The one-dimensional exponential model of [H–He–H–H]⁺

Four electrons on a continuous line repel by w(r) = exp(−r/3), in atomic units. Fixed nuclei of charges 1, 2, 1 and 1 at x = −3.75, −1.25, 1.25 and 3.75 attract each with v(x) = −exp(−|x + 3.75|/3) − 2 exp(−|x + 1.25|/3) − exp(−|x − 1.25|/3) − exp(−|x − 3.75|/3). E is the lowest singlet, and E′ the second singlet. Nuclear repulsion is not included.

Bounds, including those on v, orbital energies and Onsager's cost, are rounded outwards (lower ones down, upper ones up). Gaps and the percentage recovered come from the printed numbers.

Cutting the line at ±13 with Neumann conditions can only lower E, and v ≥ −0.099 outside. With one, two, three or four electrons out there, their repulsion dropped and the rest bounded as below, the energy is at least −5.750 − 0.099 = −5.849, −4.476 − 2 × 0.099 = −4.674, −2.569 − 3 × 0.099 = −2.866 or −4 × 0.099 = −0.396. So a lower bound for |x| < 13 holds on the whole line, up to −5.849.

At the nuclei, v(−3.75) = −1 − 2 exp(−5/6) − exp(−5/3) − exp(−2.5) = −2.140, v(−1.25) = −exp(−5/6) − 2 − exp(−5/6) − exp(−5/3) = −3.058, v(1.25) = −exp(−5/3) − 2 exp(−5/6) − 1 − exp(−5/6) = −2.493 and v(3.75) = −exp(−2.5) − 2 exp(−5/3) − exp(−5/6) − 1 = −1.894. Inside the cuts, orbitals 1 to 4 have energies of at least −2.569, −2.127, −1.802, −1.517. Dropping w gives E ≥ −2 × 2.569 − 2 × 2.127 = −9.392.

Onsager: w is positive definite, so the four electrons with countercharges 0.8, 1.3, 1 and 0.6 at −3.75, −1.25, 1.25 and 3.75 have energy ≥ 0, self-terms included. In place of their repulsion, v becomes −0.2 exp(−|x + 3.75|/3) − 0.7 exp(−|x + 1.25|/3) − 0.4 exp(−|x − 3.75|/3), at a cost of ½(4 + 0.8² + 1.3² + 1² + 0.6²)w(0) + 2.94w(2.5) + 1.58w(5) + 0.48w(7.5) ≤ 5.461. The new levels inside the cuts give E ≥ −2 × 0.619 − 2 × 0.414 − 5.461 = −7.527, recovering 66% of w's effect (about 2.81).

A preliminary trial state gives E ≤ −6.57. Bazley's inequality w ≥ P[P(w + c)⁻¹P]⁻¹P − c holds for any projection P and shift c > 0. If P keeps the orbital products with energy under the cutoff −6.57 + 6c, all others stay at or above −6.57, and a finite matrix gives the bound. Projected singly, the pairs in the orbitals (1,1,2,2), even or odd under exchange, would trade means for harmonic means:
pair | number | ⟨w⟩ | 1/⟨1/(w + 0.1)⟩ − 0.1
(1,1) even | 1 | 0.708 | 0.657
(1,2) odd | 3 | 0.542 − 0.092 ≈ 0.450 | 0.405
(1,2) even | 1 | 0.542 + 0.092 ≈ 0.634 | 0.562
(2,2) even | 1 | 0.548 | 0.431
First order is about −9.392 + 0.708 + 3 × 0.450 + 0.634 + 0.548 ≈ −6.152. The cutoff −5.97 keeps 229 singlets and gives −6.585. The best trial state's main configurations in the first eight orbitals have these uncertified weights.
orbitals | energy | in that matrix's lowest state | in the best trial state
(1,1,2,2) | −2 × 2.569 − 2 × 2.127 = −9.392 | 0.4028 | 0.4006
(1,1,2,4) | −2 × 2.569 − 2.127 − 1.517 = −8.782 | 0.3110 | 0.3109
(1,2,2,3) | −2.569 − 2 × 2.127 − 1.802 = −8.625 | 0.0931 | 0.0935
(1,1,3,3) | −2 × 2.569 − 2 × 1.802 = −8.742 | 0.0442 | 0.0443
(1,1,2,3) | −2 × 2.569 − 2.127 − 1.802 = −9.067 | 0.0301 | 0.0300
(1,2,3,4) | −2.569 − 2.127 − 1.802 − 1.517 = −8.015 | 0.0222 | 0.0227
(1,1,4,4) | −2 × 2.569 − 2 × 1.517 = −8.172 | 0.0225 | 0.0226
all others | – | 0.0741 | 0.0754

Rayleigh–Ritz with walls at ±13 gives upper bounds, and gaps are relative to w's effect, 2.81.
c | cutoff | Neumann states | lower | upper | gap | time
0.1 | −5.97 | 229 | −6.5841 | −6.5804 | 0.13% | 0.095 s
0.3 | −4.77 | 742 | −6.5825 | −6.5808 | 0.060% | 0.39 s
With fewer states, Neumann cuts at ±5 give −6.695 inside but only −7.302 outside, and walls there give −6.460. Neumann cuts at ±8 give −6.584 inside and −6.270 outside, and walls there give −6.580. Altogether −6.5825 ≤ E ≤ −6.5808.

The same method encloses the other state.
state | bound without w (inside the cuts) | main orbitals and weight | lower | upper | minus E
second singlet | −9.067 | (1,1,3,3), 27% | −6.3521 | −6.3502 | [0.2287, 0.2323]

Moving the four nuclei gives:
spacings | nuclear repulsion | that plus E | E′ − E
1.5, 1.5, 1.5 | 5w(1.5) + 3w(3) + w(4.5) = 4.3594 | [−3.5740, −3.5713] | [0.4180, 0.4231]
2, 2, 2 | 5w(2) + 3w(4) + w(6) = 3.4932 | [−3.7219, −3.7198] | [0.3230, 0.3283]
2.5, 2.5, 2.5 | 5w(2.5) + 3w(5) + w(7.5) = 2.821703 | [−3.7608, −3.7590] | [0.2287, 0.2323]
3, 3, 3 | 5w(3) + 3w(6) + w(9) = 2.2952 | [−3.7527, −3.7506] | [0.1530, 0.1577]
4, 4, 4 | 5w(4) + 3w(8) + w(12) = 1.5448 | [−3.6953, −3.6927] | [0.0725, 0.0780]
So along this path the total has a local minimum between (2, 2, 2) and (3, 3, 3).